Density-matrix bounds for the propargyl radical (H₂CCCH) as C1–C2–C3 bends, (5e, 5o)

The model geometry is planar C2v, with these bond lengths in Å: C1–C2 1.37; C2–C3 1.23; C1–H1, C1–H2 1.09; C3–H3 1.07. Angles: C1–C2–C3 180°, C2–C3–H3 180°, H1–C1–C2 121°. From there the angle C1–C2–C3 is set to θ = 90°, 105°, 120°, 135°, 150°, 165° and 180°, the two arms turning rigidly in the molecular plane, so that the dihedral H1–C1–C2–C3 is 180°. At each point H is the Coulomb Hamiltonian of 5 electrons in the 5 natural orbitals of a ²A″ CASSCF/cc-pVDZ solution, with 8 inner orbitals (8 a′) kept full. This finite model is defined by its integrals in double precision, and its lower bounds say nothing about the continuum.

Orbitals at 165° (Cs labels; main atomic weights):
1 (a″): π(C–C); C2 2p 50%, C3 2p 37%
2 (a′): in-plane π(C2–C3); C3 2p 50%, C2 2p 46%
3 (a″): nonbonding π; C1 2p 73%, C3 2p 26%
4 (a′): in-plane π*(C2–C3); C3 2p 49%, C2 2p 46%
5 (a″): π*(C–C); C2 2p 50%, C3 2p 37%

E(θ) is H's lowest doublet eigenvalue, in millihartree (mEh) from −115.237 hartree. The correlation energy will mean its depth below Φ, the high-spin determinant of these orbitals with most weight in that state. How do the lower bounds hold up along this path, and what do they prove about its shape?

Energy bounds are rounded outwards (lower ones down, upper ones up). The gaps and percentages that follow come from the printed numbers.

⟨H⟩ is linear in the one- and two-electron density matrices (the moments), so its minimum under conditions that every state obeys is a lower bound, here certified in interval arithmetic. The minimizing moments are called the optimum. With annihilators a, occupations n = a†a and their total N, ⟨B†B⟩ ≥ 0 for any linear combination B of monomials aa (D), a†a† (Q) or a†a (G). For aaa (T1) or a†aa (T2), the three-electron terms cancel in ⟨B†B + BB†⟩ ≥ 0. With S_z = S = 1/2, the sum rules are ⟨X(N↑ − 3)⟩ = ⟨X(N↓ − 2)⟩ = ⟨XS₊⟩ = 0 for X = 1 or a†a.

Full CI gives the trial state Ψ (²A″), which is numerically exact, so the gaps below are the lower bounds' own slack.
θ | natural occupations | weight of Φ | correlation energy | E ≤
90° | 1.94 1.92 1.00 0.07 0.07 | 0.92 | 71.5 | 56.737
105° | 1.93 1.89 1.00 0.11 0.07 | 0.90 | 85.3 | 7.237
120° | 1.93 1.89 1.00 0.11 0.07 | 0.90 | 86.8 | −29.804
135° | 1.93 1.91 1.00 0.09 0.07 | 0.91 | 84.2 | −54.213
150° | 1.93 1.92 1.00 0.08 0.07 | 0.91 | 80.6 | −69.162
165° | 1.93 1.93 1.00 0.07 0.07 | 0.92 | 77.4 | −76.979
180° | 1.94 1.93 1.00 0.07 0.06 | 0.92 | 76.0 | −79.273

Lower bounds, with each gap as a share of the correlation energy:
θ | DQ | DQG | DQG+T1 | DQG+T1+T2
90° | −114.8 (240%) | 52.28 (6.2%) | 55.549 (1.7%) | 56.430 (0.43%)
105° | −189.6 (231%) | 2.28 (5.8%) | 5.683 (1.8%) | 6.781 (0.53%)
120° | −228.5 (229%) | −34.28 (5.2%) | −31.443 (1.9%) | −30.330 (0.61%)
135° | −248.1 (230%) | −58.13 (4.7%) | −55.837 (1.9%) | −54.765 (0.66%)
150° | −256.4 (232%) | −72.62 (4.3%) | −70.726 (1.9%) | −69.706 (0.67%)
165° | −258.8 (235%) | −80.09 (4.0%) | −78.493 (2.0%) | −77.503 (0.68%)
180° | −259.5 (237%) | −82.26 (3.9%) | −80.786 (2.0%) | −79.791 (0.68%)
mean seconds | 0.04 | 0.07 | 0.1 | 0.5

Next is the DQG optimum, uncertified. An eigenvalue is the least value of a condition's mean square over B with coefficients of norm 1 (– if above −10⁻⁵).
θ | DQG gap | largest difference from Ψ's occupations | T1 eigenvalue | T2 eigenvalue | gap closed by T1
90° | 4.457 | 0.012 | −0.0097 | −0.014 | 73%
105° | 4.957 | 0.013 | −0.011 | −0.015 | 69%
120° | 4.476 | 0.012 | −0.0091 | −0.013 | 63%
135° | 3.917 | 0.010 | −0.0082 | −0.012 | 59%
150° | 3.458 | 0.0089 | −0.0074 | −0.011 | 55%
165° | 3.111 | 0.0079 | −0.0065 | −0.0093 | 51%
180° | 2.987 | 0.0076 | −0.0060 | −0.0086 | 49%

At 90°, Ψ has the leading weights |22100⟩ 0.922, |20120⟩ 0.023, |12101⟩ 0.019 (digits are occupations of that point's natural orbitals, in order). The DQG optimum violates T1, for example on orbitals 2 [in-plane π(C2–C3)], 4 [in-plane π*(C2–C3)] and 5 [π*(C–C)]. Take B₁ = a₅↑a₄↑a₂↓ and B₂ = a₅↓a₄↑a₂↑ (braces are anticommutators).
rounded mean of | Ψ | DQG
{B₁†, B₁} = n₂↓n₄↑n₅↑ + (1−n₂↓)(1−n₄↑)(1−n₅↑) = 1 − n₂↓ − n₄↑ − n₅↑ + n₂↓n₄↑ + n₂↓n₅↑ + n₄↑n₅↑ | 0.005 | 0.000
{B₂†, B₂} = n₂↑n₄↑n₅↓ + (1−n₂↑)(1−n₄↑)(1−n₅↓) | 0.002 | 0.000
{B₁†, B₂} = [n₄↑ + (1−n₄↑)]a†₂↓a†₅↑a₅↓a₂↑ = a†₂↓a†₅↑a₅↓a₂↑ | 0.003 | 0.004
In the last column B₁ has a mean square of about zero, which by Cauchy–Schwarz leaves no room for such a cross term. For B = B₁ − B₂, ⟨B†B + BB†⟩ = 0.000 + 0.000 − 2×0.004 = −0.008, against 0.001 in Ψ. Alone, this 2×2 block, the better of two tried, gives E ≥ 52.43, closing 3.4% of the gap.

At 105°, where the DQG gap is largest in mEh, Ψ has the leading weights |22100⟩ 0.901, |20120⟩ 0.037, |12101⟩ 0.020. The DQG optimum violates T2, for example on orbitals 1 [π(C–C)], 2 [in-plane π(C2–C3)], 4 [in-plane π*(C2–C3)] and 5 [π*(C–C)]. Take B₁ = a†₄↓a₁↓a₁↑, B₂ = a†₂↓a₁↓a₁↑ and B₃ = a†₄↓a₅↑a₁↓.
rounded mean of | Ψ | DQG
{B₁†, B₁} = n₁↑n₁↓(1−n₄↓) + (1−n₁↑)(1−n₁↓)n₄↓ = n₄↓ + n₁↑n₁↓ − n₁↑n₄↓ − n₁↓n₄↓ | 0.907 | 0.899
{B₂†, B₂} = n₁↑n₁↓(1−n₂↓) + (1−n₁↑)(1−n₁↓)n₂↓ | 0.053 | 0.053
{B₃†, B₃} = n₁↓(1−n₄↓)n₅↑ + (1−n₁↓)n₄↓(1−n₅↑) | 0.011 | 0.004
{B₁†, B₂} = −[n₁↑n₁↓ − (1−n₁↑)(1−n₁↓)]a†₂↓a₄↓ = (1 − n₁↑ − n₁↓)a†₂↓a₄↓ | −0.020 | −0.017
{B₁†, B₃} = −[n₁↓(1−n₄↓) − (1−n₁↓)n₄↓]a†₁↑a₅↑ = −(n₁↓ − n₄↓)a†₁↑a₅↑ | 0.055 | 0.062
{B₂†, B₃} = −[n₁↓ + (1−n₁↓)]a†₁↑a†₄↓a₅↑a₂↓ = −a†₁↑a†₄↓a₅↑a₂↓ | 0.011 | 0.015
For B = B₁ + 3B₂ − 9B₃, the last column gives ⟨B†B + BB†⟩ = 0.899 + 9×0.053 + 81×0.004 − 6×0.017 − 18×0.062 − 54×0.015 = −0.328, against 0.571 in Ψ. Alone, this 3×3 block gives E ≥ 2.37, closing 1.8% of the gap.

That optimum also violates T1, for example on orbitals 2 [in-plane π(C2–C3)], 4 [in-plane π*(C2–C3)] and 5 [π*(C–C)]. Take B₁ = a₅↓a₄↑a₂↑ and B₂ = a₅↑a₄↑a₂↓.
rounded mean of | Ψ | DQG
{B₁†, B₁} = n₂↑n₄↑n₅↓ + (1−n₂↑)(1−n₄↑)(1−n₅↓) = 1 − n₂↑ − n₄↑ − n₅↓ + n₂↑n₄↑ + n₂↑n₅↓ + n₄↑n₅↓ | 0.0032 | 0.0028
{B₂†, B₂} = n₂↓n₄↑n₅↑ + (1−n₂↓)(1−n₄↑)(1−n₅↑) | 0.0044 | 0.0005
{B₁†, B₂} = [n₄↑ + (1−n₄↑)]a†₂↑a†₅↓a₅↑a₂↓ = a†₂↑a†₅↓a₅↑a₂↓ | 0.0033 | 0.0050
In the last column the cross term's size exceeds the Cauchy–Schwarz limit √(0.0028×0.0005) = 0.0012. For B = B₁ − B₂, ⟨B†B + BB†⟩ = 0.0028 + 0.0005 − 2×0.0050 = −0.0067, against 0.0010 in Ψ. Alone, this 2×2 block gives E ≥ 2.34, closing 1.2% of the gap.

At 165°, Ψ has the leading weights |22100⟩ 0.921, |12101⟩ 0.023, |20120⟩ 0.021. The DQG optimum violates T1, for example on orbitals 1 [π(C–C)], 3 [nonbonding π] and 5 [π*(C–C)]. Take B₁ = a₃↑a₁↓a₁↑ and B₂ = a₅↑a₃↓a₁↑.
rounded mean of | Ψ | DQG
{B₁†, B₁} = n₁↑n₁↓n₃↑ + (1−n₁↑)(1−n₁↓)(1−n₃↑) = 1 − n₁↑ − n₁↓ − n₃↑ + n₁↑n₁↓ + n₁↑n₃↑ + n₁↓n₃↑ | 0.9421 | 0.9435
{B₂†, B₂} = n₁↑n₃↓n₅↑ + (1−n₁↑)(1−n₃↓)(1−n₅↑) | 0.0169 | 0.0163
{B₁†, B₂} = [n₁↑ + (1−n₁↑)]a†₁↓a†₃↑a₅↑a₃↓ = a†₁↓a†₃↑a₅↑a₃↓ | −0.1224 | −0.1310
In the last column the cross term's size exceeds the Cauchy–Schwarz limit √(0.9435×0.0163) = 0.1240. For B = B₁ + 6B₂, ⟨B†B + BB†⟩ = 0.9435 + 36×0.0163 − 12×0.1310 = −0.0417, against 0.0817 in Ψ. Alone, this 2×2 block gives E ≥ −80.06, closing 1.0% of the gap.

That optimum also violates T2, for example on orbitals 1 [π(C–C)], 2 [in-plane π(C2–C3)], 4 [in-plane π*(C2–C3)] and 5 [π*(C–C)]. Take B₁ = a†₁↓a₂↓a₂↑ and B₂ = a†₅↑a₄↑a₂↑.
rounded mean of | Ψ | DQG
{B₁†, B₁} = (1−n₁↓)n₂↑n₂↓ + n₁↓(1−n₂↑)(1−n₂↓) = n₁↓ − n₁↓n₂↑ − n₁↓n₂↓ + n₂↑n₂↓ | 0.0519 | 0.0494
{B₂†, B₂} = n₂↑n₄↑(1−n₅↑) + (1−n₂↑)(1−n₄↑)n₅↑ | 0.0029 | 0.0010
{B₁†, B₂} = [n₂↑ + (1−n₂↑)]a†₂↓a†₅↑a₄↑a₁↓ = a†₂↓a†₅↑a₄↑a₁↓ | −0.0100 | −0.0112
In the last column the cross term's size exceeds the Cauchy–Schwarz limit √(0.0494×0.0010) = 0.0070. For B = B₁ + 3B₂, ⟨B†B + BB†⟩ = 0.0494 + 9×0.0010 − 6×0.0112 = −0.0088, against 0.0180 in Ψ. Alone, this 2×2 block gives E ≥ −80.07, closing 0.6% of the gap.

One point's lower bound and another's upper bound enclose E(90°) − E(180°), which the trial energies put at 136.01.
conditions | at least | at most | width over that
DQG | 52.28 − (−79.273) = 131.553 | 56.737 − (−82.26) = 138.997 | 5.5%
DQG+T1 | 55.549 − (−79.273) = 134.822 | 56.737 − (−80.786) = 137.523 | 2.0%
DQG+T1+T2 | 56.430 − (−79.273) = 135.703 | 56.737 − (−79.791) = 136.528 | 0.61%
DQG+T1 proves that 180° is the lowest of these points in this orbital space, whereas DQG cannot rule out 165°.